Delsarte–Yudin and Cohn–Woo three-point bounds for 10 particles on the sphere S² with the inverse-cube repulsion 1/r³

N = 10 classical particles lie on the unit sphere in ℝ³, and r is the chord between two. The energy E sums 1/r³ over all 45 pairs, and E₀ is its minimum.

Bounds are rounded outwards (lower ones down, upper ones up). The percentages that pairs and triples leave or close come from the printed bounds.

With t = x·y = 1 − r²/2, a pair has f(t) = 1/(2 − 2t)^(3/2). The zonal polynomials of S² are P₁ = t, P₂ = (3t² − 1)/2, P₃ = (5t³ − 3t)/2, P₄ = (35t⁴ − 30t² + 3)/8, P₅ = (63t⁵ − 70t³ + 15t)/8, … By the addition theorem, each structure factor S_k = 1 + (1/5) Σ_pairs P_k(t) is a sum of squares. For h = Σ c_k P_k,
E = 50 c₀ − 5 h(1) + Σ_pairs (f − h) + 5 Σ_(k≥1) c_k S_k,
so E₀ ≥ 50 c₀ − 5 h(1) if h ≤ f and c₁, c₂, … ≥ 0.

Where should h touch f? The uniform moments are ⟨t^j⟩ = 0, 1/3, 0, 1/5, 0, … If S₁ to S_m vanished, a particle's 9 partners would have Σ t^j = 10⟨t^j⟩ − 1 = −1, 7/3, −1, 1, −1, … up to j = m. Rule m, the Gauss or Radau quadrature for these sums, puts w partners at each root t of a polynomial. As f's derivatives are nonnegative, its Hermite interpolant there is an h ≤ f. Each has c_k ≥ 0, and proves E₀ ≥ 5 Σ w f. The last column is the rule's own 1 + Σ w P_(m+1)(t), which no real configuration can make negative. All entries are calculated from the unrounded t and w.
m | polynomial | t (w) | f(t) | lower bound | S_(m+1)
1 | 9t + 1 | −1/9 (9) | 0.3019 | 13.58 | −3.3
2 | (t + 1)(6t − 1) | −1 (2.14), 1/6 (6.86) | 0.1250, 0.4648 | 17.27 | −2.8
3 | 9t² + 3t − 2 | −2/3 (4), 1/3 (5) | 0.1643, 0.6495 | 19.524 | −0.65
4 | (t + 1)(5t² + t − 1) | −1 (0.56), −0.558 (3.79), 0.358 (4.66) | 0.1250, 0.1818, 0.6877 | 19.807 | 2.1
At m = 5, 5t³ + 15t² + 3t − 3 has a root outside (−1, 1). Rule 4 has S₆ = 3.6, S₇ = −1.3, S₈ = 0.61, S₉ = 0.67, S₁₀ = 1.4. Imposing S_k ≥ 0 up to k = 18 gives 19.852.

For an explicit h of degree 4, round the nodes to −1, −0.55, −0.55, 0.35, 0.35 (doubled where h is tangent). Calculated unrounded and shown to 4 decimals, f's divided differences are
order 0: 0.125, 0.1832, 0.1832, 0.6747, 0.6747
order 1: 0.1294, 0.1773, 0.5461, 1.5569
order 2: 0.1065, 0.4097, 1.1232
order 3: 0.2246, 0.7927
order 4: 0.4208
h = 0.125 + 0.1294(t + 1) + 0.1065(t + 1)(t + 0.55) + 0.2246(t + 1)(t + 0.55)² + 0.4208(t + 1)(t + 0.55)²(t − 0.35)
= 0.3363 + 0.5302t + 0.8591t² + 0.9611t³ + 0.4208t⁴
= 0.7069 + 1.1068 P₁ + 0.8132 P₂ + 0.3844 P₃ + 0.0962 P₄.
Here f − h = (t + 1)(t + 0.55)²(t − 0.35)² f⁽⁵⁾(ξ)/120 ≥ 0, h(1) = 3.1075 and E₀ ≥ 19.80.

Could real particles follow rule 4? Call its shells A, B, C. The polynomials ℓ_a = Σ ℓ_ak P_k that are 1 on shell a and 0 on the others are 0.2222 + 0.3333 P₁ + 1.1111 P₂, 0.0616 − 1.5851 P₁ − 1.6466 P₂, 0.7162 + 1.2517 P₁ + 0.5355 P₂. Sums of their products would be uniform averages, so a pair in shell c, at t, would carry 10 Σ ℓ_ak ℓ_bk P_k(t)/n_k − ℓ_a(1)δ_bc − ℓ_b(1)δ_ac triangles with the other sides a and b, where n_k = 1, 3, 5 counts harmonics. The table uses the unrounded t and ℓ, and takes each triangle on one of its sides.
ab on c | Gram determinant | count
AA on A | −4 | −0.741
AB on A | −2.428 | 1.409
AC on A | −0.412 | −1.113
BB on A | −1.247 | −2.914
BC on A | −0.04 | 5.291
CC on A | −0.513 | 0.48
BB on B | −0.283 | 1.526
BC on B | 0.472 | 1.687
CC on B | 0.288 | 2.195
CC on C | 0.707 | 1.817
The count is negative for AA on A, AC on A and BB on A. The count is positive, although a negative determinant forbids the triangle, for AB on A, BC on A, CC on A and BB on B.

For three distinct particles x, y, z let u = x·y, v = x·z, p = y·z − uv and q = (1 − u²)(1 − v²). The zonal polynomials of the azimuths about x become Q₀ = 1, Q₁ = p, Q₂ = 2p² − q, Q₃ = 4p³ − 3pq, Q₄ = 8p⁴ − 8p²q + q², Q₅ = 16p⁵ − 20p³q + 5pq², … Averaged over triples, M_k[i, j] = 8⟨u^i v^j Q_k⟩ + ⟨u^(i+j) (1 − u²)^k⟩ is positive semidefinite, by the same addition theorem, and the Gram determinant requires q ≥ p². A semidefinite program adds this up to total degree D, and interval arithmetic verifies its bound.
D | moments | nearest shells t (w) with w > 0.06, uncertified | lower bound | seconds
8 | 40 | …, −0.77 (1.1), −0.66 (0.9), −0.42 (2.1), 0.18 (0.3), 0.37 (4.2) | 19.906 | 0.2
10 | 66 | …, −0.77 (1.4), −0.52 (2.3), −0.06 (0.7), 0.31 (1.9), 0.42 (2.4) | 20.0047 | 0.9
12 | 101 | …, −0.56 (2), −0.32 (0.8), 0.16 (1.1), 0.39 (3.4), 0.49 (0.3) | 20.0241 | 2.1
14 | 146 | …, −0.68 (1.2), −0.48 (1.6), −0.12 (0.5), 0.21 (1.4), 0.41 (3.2) | 20.03493 | 20
16 | 203 | …, −0.55 (0.9), −0.4 (1.2), 0.16 (1.2), 0.27 (0.6), 0.42 (3) | 20.040323 | 45

The best of 1000 numerical descents has, numerically, the point group D4d and 2 kinds of site (8 + 2). Its pairs lie at t = −1 (×1), −0.760 (×8), −0.638 (×4), −0.425 (×8), 0.181 (×8), 0.398 (×8), 0.425 (×8), where f = 0.1250, 0.1514, 0.1686, 0.2078, 0.4769, 0.7574, 0.8116 (at the unrounded t). Its verified energy gives 20.040323 ≤ E₀ ≤ 20.040677. Pairs alone leave 0.94% of the upper bound. Triples close 28.6% of that at D = 8, 80.9% at D = 10, 91.2% at D = 12, 97.0% at D = 14 and 99.8% at D = 16, leaving 0.0018%.

At D = 10 the gain over pairs (uncertified) falls to 9% without M₁, 39% without M₂ and 77% without M₃. It stays above 95% without any one of q ≥ p², M₀, M₄ and M₅. At D = 16, no pair's slack can exceed the gap, so interval bounds on it show that a ground state has every r ≥ 0.79.